The ground state's angular momentum in a quantum disc in a non-uniform field

The Hamiltonian H = (−i∇ − A)² − 6r² acts on the continuum disc r < 1, with ψ = 0 at r = 1. The field is B = 12r², plus a line of 0.5 flux quanta at the centre, where ψ vanishes, so A_φ = 0.5/r + 3r³. Which angular factor e^(imφ) has the lowest level E, and what is E?

Bounds are rounded outwards (lower ones down, upper ones up). Gaps come from the printed numbers.

The enclosed flux is Φ = 0.5 + 3r⁴ quanta, and sector m has the potential (m − Φ)²/r² − 6r². Since 0.5 ≤ Φ ≤ 3.5, any m < 0 or m > 4 has a higher potential everywhere than the nearer of those two, and can't be lowest. Put x = r² and write the radial function as r^|m − 0.5| f(x). For f > 0 obeying the boundary conditions, a sector's lowest level lies within the range of Hf/f (Barta). When its numerator and denominator are expanded in x^j(1 − x)^(n − j), with n the larger degree, Hf/f is a weighted mean of the ratios of their coefficients. Numerical solutions suggest separating the sectors at 8.8.

m = 1: Hf = −4x f″ − 6f′ − (9x − 9x³)f.
  f = (1 − x)(7 − x − 4x² + 2x³), f′ = −8 − 6x + 18x² − 8x³,
  Hf/f = (48 + 45x − 135x² + 99x³ − 27x⁴ − 36x⁵ + 18x⁶)/(7 − x − 4x² + 2x³).
The ratios are 48/7 ≈ 6.86, 333/41 ≈ 8.12, 810/96 ≈ 8.44, 969/116 ≈ 8.35, 630/77 ≈ 8.18, 180/27 ≈ 6.67, 12/4 ≈ 3.00, all below 8.8.

m = 0: Hf = −4x f″ − 6f′ − (3x − 9x³)f.
  f = (1 − x)(8 − 4x − x² + x³), f′ = −12 + 6x + 6x² − 4x³,
  Hf/f = (72 − 12x − 60x² + 75x³ − 39x⁴ − 9x⁵ + 9x⁶)/(8 − 4x − x² + x³).
The ratios are 72/8 ≈ 9.00, 420/44 ≈ 9.55, 960/99 ≈ 9.70, 1155/117 ≈ 9.87, 786/77 ≈ 10.21, 270/27 ≈ 10.00, 36/4 ≈ 9.00, all above 8.8.

m = 2: Hf = −4x f″ − 10f′ − (15x − 9x³)f.
  f = (1 − x)(9 − 5x), f′ = −14 + 10x,
  Hf/f = (140 − 135x + 75x² + 81x³ − 45x⁴)/(9 − 5x).
The ratios are 140/9 ≈ 15.56, 425/31 ≈ 13.71, 510/39 ≈ 13.08, 386/21 ≈ 18.38, 116/4 ≈ 29.00, all above 8.8.

m = 3: Hf = −4x f″ − 14f′ − (21x − 9x³)f.
  f = (1 − x)(11 − 7x), f′ = −18 + 14x,
  Hf/f = (252 − 231x + 147x² + 99x³ − 63x⁴)/(11 − 7x).
The ratios are 252/11 ≈ 22.91, 777/37 ≈ 21.00, 966/45 ≈ 21.47, 708/23 ≈ 30.78, 204/4 ≈ 51.00, all above 8.8.

m = 4: Hf = −4x f″ − 18f′ − (27x − 9x³)f.
  f = (1 − x)(13 − 9x), f′ = −22 + 18x,
  Hf/f = (396 − 351x + 243x² + 117x³ − 81x⁴)/(13 − 9x).
The ratios are 396/13 ≈ 30.46, 1233/43 ≈ 28.67, 1566/51 ≈ 30.71, 1134/25 ≈ 45.36, 324/4 ≈ 81.00, all above 8.8.

So the ground state has m = 1. Polynomials fitted to flatten Hf/f about the numerical energies, checked exactly, for it and for m = 0, which lies about 1.73 higher:
degree | E ≥ | E ≤ | m = 0 level ≥ | ≤ | E's gap/splitting | seconds
3 | 6.4 | 9.8 | 8.7 | 10.5 | 2.0 | 0.01
4 | 7.72 | 7.88 | 9.46 | 9.59 | 0.092 | 0.01
6 | 7.792 | 7.805 | 9.517 | 9.532 | 0.0075 | 0.02
8 | 7.79854 | 7.79870 | 9.524564 | 9.524652 | 9.2e-5 | 0.04
11 | 7.79862263 | 7.79862291 | 9.524607765 | 9.524607853 | 1.6e-7 | 0.05

The candidate sectors' lowest levels are about 9.525 (m = 0), 7.799 (m = 1), 15.325 (m = 2), 25.012 (m = 3) and 36.924 (m = 4). The commutator bound H ≥ B − 6r² gives only 0.

The lowest sector as B is scaled, with the flux line fixed:
factor | m | lower | upper
0.3 | 1 | 7.9159 | 7.9160
0.55 | 1 | 7.8121 | 7.8122
0.85 | 1 | 7.7789 | 7.7790
1 | 1 | 7.7986 | 7.7987
1.1 | 1 | 7.8245 | 7.8246
So E is lower at factor 0.55 than at 0.3, although the field is stronger.